Tsirelson's bound for a Bell operator with 6 + 4 observables

Hermitian operators Aᵢ on one system and Bⱼ on another all square to 1. Let E₀ be the least mean of H over all such operators and all states. Does the bound for numbers ±1 still hold?
  (a) H = A₁(B₁ + B₂ + B₃ + B₄) + A₂(B₁ − B₂ − B₄) + A₃(B₁ + B₃ + B₄) + A₄(B₁ − B₄) + A₅(B₁ + B₄) + A₆(B₃ − B₄)
  (b) H = A₁(3B₁ + 2B₂ + 3B₃ + 2B₄) + A₂(B₁ − 2B₂ + 3B₄) + A₃(B₁ − 2B₃ − B₄) + A₄(3B₁ − B₄) + A₅(B₁ − 2B₄) + A₆(B₃ + B₄)
  (c) H = A₁(B₁ + B₂ + B₃ + B₄) + A₂(B₁ − 2B₂ − B₄) + A₃(B₁ + B₃ − 2B₄) + A₄(2B₁ + B₄) + A₅(B₁ + B₄) + A₆(2B₃ − B₄)

Bounds are rounded outwards (lower ones down, upper ones up). Percentages come from the rounded numbers as printed.

(a) Write H = Σ AᵢCᵢ. With numbers ±1, the best A's give −Σ|Cᵢ|, and B₁ = 1 loses nothing. The signs of the B's give Σ|Cᵢ| = 10 for ++++, 8 for +++−, 8 for ++−+, 4 for ++−−, 8 for +−++, 8 for +−+−, 6 for +−−+, 8 for +−−−. So classically H ≥ −10.

For operators, with braces for anticommutators,
  C₁² = 4 + {B₁, B₂} + {B₁, B₃} + {B₁, B₄} + {B₂, B₃} + {B₂, B₄} + {B₃, B₄}
  C₂² = 3 − {B₁, B₂} − {B₁, B₄} + {B₂, B₄}
  C₃² = 3 + {B₁, B₃} + {B₁, B₄} + {B₃, B₄}
  C₄² = 2 − {B₁, B₄}
  C₅² = 2 + {B₁, B₄}
  C₆² = 2 − {B₃, B₄}
Weights are chosen roughly in proportion to 1/√⟨Cᵢ²⟩ at a numerical minimum of ⟨H⟩. The anticommutators cancel or fit into squares: W = 2C₁² + 3C₂² + 3C₃² + 5C₄² + 4C₅² + 6C₆² = 56 − {B₁, B₂} + 5{B₁, B₃} + {B₁, B₄} + 2{B₂, B₃} + 5{B₂, B₄} − {B₃, B₄} = 78 − [(1/5)(5B₁ + B₂ − 5B₃ − B₄)² + (−B₂ + B₃)² + (24/5)(B₂ − B₄)²] ≤ 78. As ⟨AᵢCᵢ⟩² ≤ ⟨Cᵢ²⟩, Cauchy–Schwarz gives ⟨H⟩² ≤ (1/2 + 1/3 + 1/3 + 1/5 + 1/4 + 1/6)·78 = 1391/10, and E₀ ≥ −11.7941.

In a singlet, spin components along unit vectors a and b have the mean product −a·b, so an Aᵢ along Cᵢ gives minus its length. With Pauli matrices Z and X, take B₁ = Z, B₂ = (1/2)Z + (√3/2)X, B₃ = Z, B₄ = (1/2)Z + (√3/2)X. Then
  C₁ = 3Z + √3 X, of length 2√3
  C₂ = −√3 X, of length √3
  C₃ = (5/2)Z + (√3/2)X, of length √7
  C₄ = (1/2)Z − (√3/2)X, of length 1
  C₅ = (3/2)Z + (√3/2)X, of length √3
  C₆ = (1/2)Z − (√3/2)X, of length 1
and ⟨H⟩ = −2 − 4√3 − √7 ≤ −11.5739, which breaks the classical bound.

Hence −11.7941 ≤ E₀ ≤ −11.5739, a gap of 14% of the trial state's violation of the classical bound (11.5739 − 10 = 1.5739).

(b) The signs of the B's give Σ|Cᵢ| = 19 for ++++, 17 for +++−, 11 for ++−+, 17 for ++−−, 19 for +−++, 9 for +−+−, 11 for +−−+, 17 for +−−−. So classically H ≥ −19.

For operators,
  C₁² = 26 + 6{B₁, B₂} + 9{B₁, B₃} + 6{B₁, B₄} + 6{B₂, B₃} + 4{B₂, B₄} + 6{B₃, B₄}
  C₂² = 14 − 2{B₁, B₂} + 3{B₁, B₄} − 6{B₂, B₄}
  C₃² = 6 − 2{B₁, B₃} − {B₁, B₄} + 2{B₃, B₄}
  C₄² = 10 − 3{B₁, B₄}
  C₅² = 5 − 2{B₁, B₄}
  C₆² = 2 + {B₃, B₄}
Then W = C₁² + 2C₂² + 3C₃² + 2C₄² + 3C₅² + 4C₆² = 115 + 2{B₁, B₂} + 3{B₁, B₃} − 3{B₁, B₄} + 6{B₂, B₃} − 8{B₂, B₄} + 16{B₃, B₄} = 159 − [(1/4)(4B₁ − 2B₂ − 3B₃ + 3B₄)² + (1/24)(12B₂ − 15B₃ + 19B₄)² + (1/88)(11B₃ − 15B₄)² + (5/33)B₄²] ≤ 159. So ⟨H⟩² ≤ (1 + 1/2 + 1/3 + 1/2 + 1/3 + 1/4)·159 = 1855/4, and E₀ ≥ −√1855/2 ≥ −21.5349.

Take B₁ = Z, B₂ = (4/5)Z + (3/5)X, B₃ = (3/5)Z − (4/5)X, B₄ = −X. Then
  C₁ = (32/5)Z − (16/5)X, of length 16√5/5
  C₂ = −(3/5)Z − (21/5)X, of length 3√2
  C₃ = −(1/5)Z + (13/5)X, of length √170/5
  C₄ = 3Z + X, of length √10
  C₅ = Z + 2X, of length √5
  C₆ = (3/5)Z − (9/5)X, of length 3√10/5
and ⟨H⟩ ≤ −21.3014, which breaks the classical bound.

Hence −21.5349 ≤ E₀ ≤ −21.3014, a gap of 10% of the trial state's violation of the classical bound (21.3014 − 19 = 2.3014).

(c) The signs of the B's give Σ|Cᵢ| = 12 for ++++, 10 for +++−, 14 for ++−+, 4 for ++−−, 10 for +−++, 12 for +−+−, 12 for +−−+, 10 for +−−−. So classically H ≥ −14.

For operators,
  C₁² = 4 + {B₁, B₂} + {B₁, B₃} + {B₁, B₄} + {B₂, B₃} + {B₂, B₄} + {B₃, B₄}
  C₂² = 6 − 2{B₁, B₂} − {B₁, B₄} + 2{B₂, B₄}
  C₃² = 6 + {B₁, B₃} − 2{B₁, B₄} − 2{B₃, B₄}
  C₄² = 5 + 2{B₁, B₄}
  C₅² = 2 + {B₁, B₄}
  C₆² = 5 − 2{B₃, B₄}
Then W = 2C₁² + 2C₂² + 2C₃² + 3C₄² + 4C₅² + 2C₆² = 65 − 2{B₁, B₂} + 4{B₁, B₃} + 6{B₁, B₄} + 2{B₂, B₃} + 6{B₂, B₄} − 6{B₃, B₄} = 89 − [(2B₁ + B₂ − 2B₃ − 3B₄)² + 3(B₂ − B₄)²] ≤ 89. So ⟨H⟩² ≤ (1/2 + 1/2 + 1/2 + 1/3 + 1/4 + 1/2)·89 = 2759/12, and E₀ ≥ −15.1631.

Take B₁ = Z, B₂ = (1/2)Z + (√3/2)X, B₃ = (1/2)Z − (√3/2)X, B₄ = (1/2)Z + (√3/2)X. Then
  C₁ = (5/2)Z + (√3/2)X, of length √7
  C₂ = −(1/2)Z − (3√3/2)X, of length √7
  C₃ = (1/2)Z − (3√3/2)X, of length √7
  C₄ = (5/2)Z + (√3/2)X, of length √7
  C₅ = (3/2)Z + (√3/2)X, of length √3
  C₆ = (1/2)Z − (3√3/2)X, of length √7
and ⟨H⟩ = −√3 − 5√7 ≤ −14.9608, which breaks the classical bound.

Hence −15.1631 ≤ E₀ ≤ −14.9608, a gap of 21% of the trial state's violation of the classical bound (14.9608 − 14 = 0.9608).